Weighted clusters for the transverse-field Ising antiferromagnet on the triangle-decorated CdSO₄ net, J = (1, 1, 1, 1), h = 1.5

Spins 1/2 with Pauli matrices X, Y, Z sit on the infinite CdSO₄ net with an extra site joined to both ends of every bond. Its 3D cell has six sites (A1, A2, B1, B2, C1, C2), and A1(1,0,0) is A1 shifted by (1,0,0) cells. Each cell's twelve bonds form four symmetry classes:
class 1, J₁ = 1: A1–A1(1,0,0), A2–A2(0,1,0) (original bonds, making chains)
class 2, J₂ = 1: A1–B1, A1–B1(−1,0,0), A2–B2, A2–B2(0,1,0) (making chains)
class 3, J₃ = 1: A1–A2, A1–A2(0,0,−1) (original bonds, making chains)
class 4, J₄ = 1: A1–C1, A1–C2, A2–C1, A2–C2(0,0,1) (making chains)
H = Σ J ZᵢZⱼ − h Σ Xᵢ counts each bond once, with h = 1.5. Bound the ground-state energy per site, e.

Bounds are rounded outwards (lower ones down, upper ones up). Unless stated otherwise, gaps and percentages come from the printed numbers.

Let z₁, z₂, z₃, z₄ be the means of ⟨ZZ⟩ over each class and x(A), x(B), x(C) those of ⟨X⟩ over each letter's sites. Then e = (1/3)z₁ + (2/3)z₂ + (1/3)z₃ + (2/3)z₄ − 0.5 x(A) − 0.5 x(B) − 0.5 x(C). A site's X term anticommutes with its half of its bonds, of norm 4 at an A site, 1 at a B site and 1 at a C site. Their squares add, so e ≥ −(1/3)√(1.5² + 4²) − (1/3)√(1.5² + 1²) − (1/3)√(1.5² + 1²) ≥ −2.6259.

Any state bounds e from above. These repeat a unit along the given cell vectors, perhaps with commuting or disjoint gates on top, so that interval arithmetic can evaluate them on the infinite lattice.
optimized unit | repeated by | e ≤
twelve unentangled spins | (1,1,0) (1,−1,0) (0,0,1) | −1.7604
twelve spins with 24 commuting gates exp(−iθSᶻSᶻ), one a bond, in local axes | (1,1,0) (1,−1,0) (0,0,1) | −1.7831
two 12-site clusters | (2,−2,0) (1,1,0) (0,0,1) | −1.7765
one 12-site cluster joined by three 4-site gates | (1,1,0) (1,−1,0) (0,0,1) | −1.7894

For Anderson's cluster bound, spread one cell's total couplings, 2 for z₁, 4 for z₂, 2 for z₃, 4 for z₄, −3 for x(A), −3 for x(B) and −3 for x(C), over the matching terms in a cluster, to make an operator W. Averaged over its symmetry copies, ⟨W⟩ = 6e in the ground state, so e ≥ λ/6 for its lowest eigenvalue λ. The weights can be tuned, and other terms added with weights that cancel over equivalent places, since neither changes that average. These are five of 34 clusters tried with tuned weights, each the best trade-off of bound and simplicity in its size range, except IV, picked as a weaker contrast:
I, A1 with six of its eight neighbours: A1, B1(−1,0,0), A1(−1,0,0), C1, C2, A2, A2(0,0,−1)
II, A1 with its eight neighbours: A1, B1, B1(−1,0,0), A1(1,0,0), A1(−1,0,0), C1, C2, A2, A2(0,0,−1)
III, A1 with its eight neighbours and two further sites: A1, B1, B1(−1,0,0), A1(1,0,0), A1(−1,0,0), C1, C2, A2, A2(0,0,−1), A1(0,0,1), A1(0,0,−1)
IV, C1 with its two neighbours and eight further sites: C1, A1, A2, B1, B2, B1(−1,0,0), B2(0,1,0), A1(1,0,0), A1(−1,0,0), A2(0,1,0), A2(0,−1,0)
V, A1 with its eight neighbours and four further sites: A1, B1, B1(−1,0,0), A1(1,0,0), A1(−1,0,0), C1, C2, A2, A2(0,0,−1), B1(1,0,0), B1(−2,0,0), A1(2,0,0), A1(−2,0,0)

The table has certified lower bounds on e, with the number of free weights in brackets. The gap is from a row's best bound to the best trial state's energy, relative to that energy's magnitude, 1.7894.
cluster | sites | bonds by class | equal weights | tuned weights | added pair terms | added three-site terms | gap | seconds
I | 7 | 1+2+2+4 | −1.8731 | −1.8342 (4) | −1.8303 (8) | −1.8303 (12) | 2.3% | 0.2
II | 9 | 2+4+2+4 | −1.8639 | −1.8180 (4) | −1.8121 (8) | −1.8121 (12) | 1.3% | 0.3
III | 11 | 2+4+4+4 | −1.8919 | −1.8150 (6) | −1.8049 (18) | −1.8046 (52) | 0.85% | 3
IV | 11 | 4+8+1+2 | −1.8892 | −1.8220 (2) | −1.8186 (4) | −1.8186 (6) | 1.6% | 0.8
V | 13 | 4+8+2+4 | −1.8631 | −1.8133 (9) | −1.8045 (34) | not run | 0.84% | 8
On V, tuned weights close 68% of the gap from −1.8631 and added pair terms 12%. The 9 sites of II beat the 11 of IV by 0.0065.

Number the sites of II from 1 to 9. Each row's terms share its weight evenly.
for | terms | equal weight | mean in a ground state of that W | tuned weight
z₁ | 1–4, 1–5 | 2 | −0.554 | 2
z₂ | 1–2, 1–3 | 2 | −0.170 | 2.1
z₂ | 2–4, 3–5 | 2 | −0.117 | 1.9
z₃ | 1–8, 1–9 | 2 | −0.554 | 2
z₄ | 1–6, 1–7 | 2 | −0.170 | 2.1
z₄ | 6–8, 7–9 | 2 | −0.117 | 1.9
x(A) | 1 | −0.6 | 0.450 | −2.1
x(A) | 4, 5 | −1.2 | 0.779 | −0.5
x(A) | 8, 9 | −1.2 | 0.779 | −0.4
x(B) | 2, 3 | −3 | 0.947 | −3
x(C) | 6, 7 | −3 | 0.947 | −3
Equal weights let x(A) be 0.450 on site 1 but 0.779 on the equivalent site 8. Tuning gives these two terms the weights −2.1 and −0.20, and both means become 0.624 in a mixture of the tuned W's lowest states. With these rounded weights, interval Cholesky factorization proves W ≥ −10.9112, so e ≥ −1.8186. The table's −1.8180 comes from a separate certificate, with the weights tuned to seven decimals.

That optimum still tells apart operators that the lattice makes equivalent. Added terms equalize the sets (a) and (b) in turn, each the best of up to four tried, using two of the four further free weights.
set | added terms | mean just before its turn | weight
(a) | Y₁Y₆, Y₁Y₇ | 0.138 | −0.4
(a) | Y₆Y₈, Y₇Y₉ | 0.231 | 0.4
(b) | Y₁Y₂, Y₁Y₃ | 0.138 | −0.4
(b) | Y₂Y₄, Y₃Y₅ | 0.227 | 0.4
The eleven earlier weights are now 2, 2, 2, 2, 2, 2, −1.8, −0.6, −0.6, −3, −3. With this rounding, W ≥ −10.8733, so e ≥ −1.8123, a gain of 0.0063. With unrounded weights, the two steps bring 53% and 47% of the gain. The table's −1.8121 comes from a separate certificate, with all eight free weights tuned to seven decimals.

The best lower bound is the table's entry for V with added pair terms, whose certificate isn't printed. So −1.8045 ≤ e ≤ −1.7894, which is 0.0290 to 0.0441 below the unentangled state's −1.7604.
uncertified mean | optimum of cluster V | best trial state | difference × coefficient in e
z₁ | −0.5910 | −0.6986 | −0.0359
z₂ | −0.1062 | −0.0682 | 0.0253
z₃ | −0.6167 | −0.6973 | −0.0269
z₄ | −0.0954 | −0.0685 | 0.0179
x(A) | 0.5916 | 0.5009 | 0.0454
x(B) | 0.9691 | 0.9827 | −0.0068
x(C) | 0.9741 | 0.9825 | −0.0042
The last column adds up to 0.0148, which differs from cluster V's gap of 0.0151 owing to rounding.

Retuning cluster III, without added terms, at other values of h gives these bounds, beside some of its uncertified means:
h | e ≥ | x(A) | x(B) | x(C)
0 | −0.6667 | 0.01 | 0.01 | −0.01
0.5 | −1.0217 | 0.27 | 0.97 | 0.97
1 | −1.4045 | 0.45 | 0.96 | 0.96
2 | −2.2509 | 0.75 | 0.97 | 0.96
2.5 | −2.7054 | 0.83 | 0.97 | 0.97
3.5 | −3.6484 | 0.91 | 0.98 | 0.98
Used as a trial state at another h, the original ground state has energy e + (−(1/3)x(A) − (1/3)x(B) − (1/3)x(C))(h − 1.5), which can't be below that row's bound. Since e ≤ −1.7894, h = 2.5 gives (1/3)x(A) + (1/3)x(B) + (1/3)x(C) ≤ (−2.7054 + 1.7894)/(−1) ≤ 0.916 and h = 1 gives (1/3)x(A) + (1/3)x(B) + (1/3)x(C) ≥ (−1.4045 + 1.7894)/0.5 ≥ 0.769.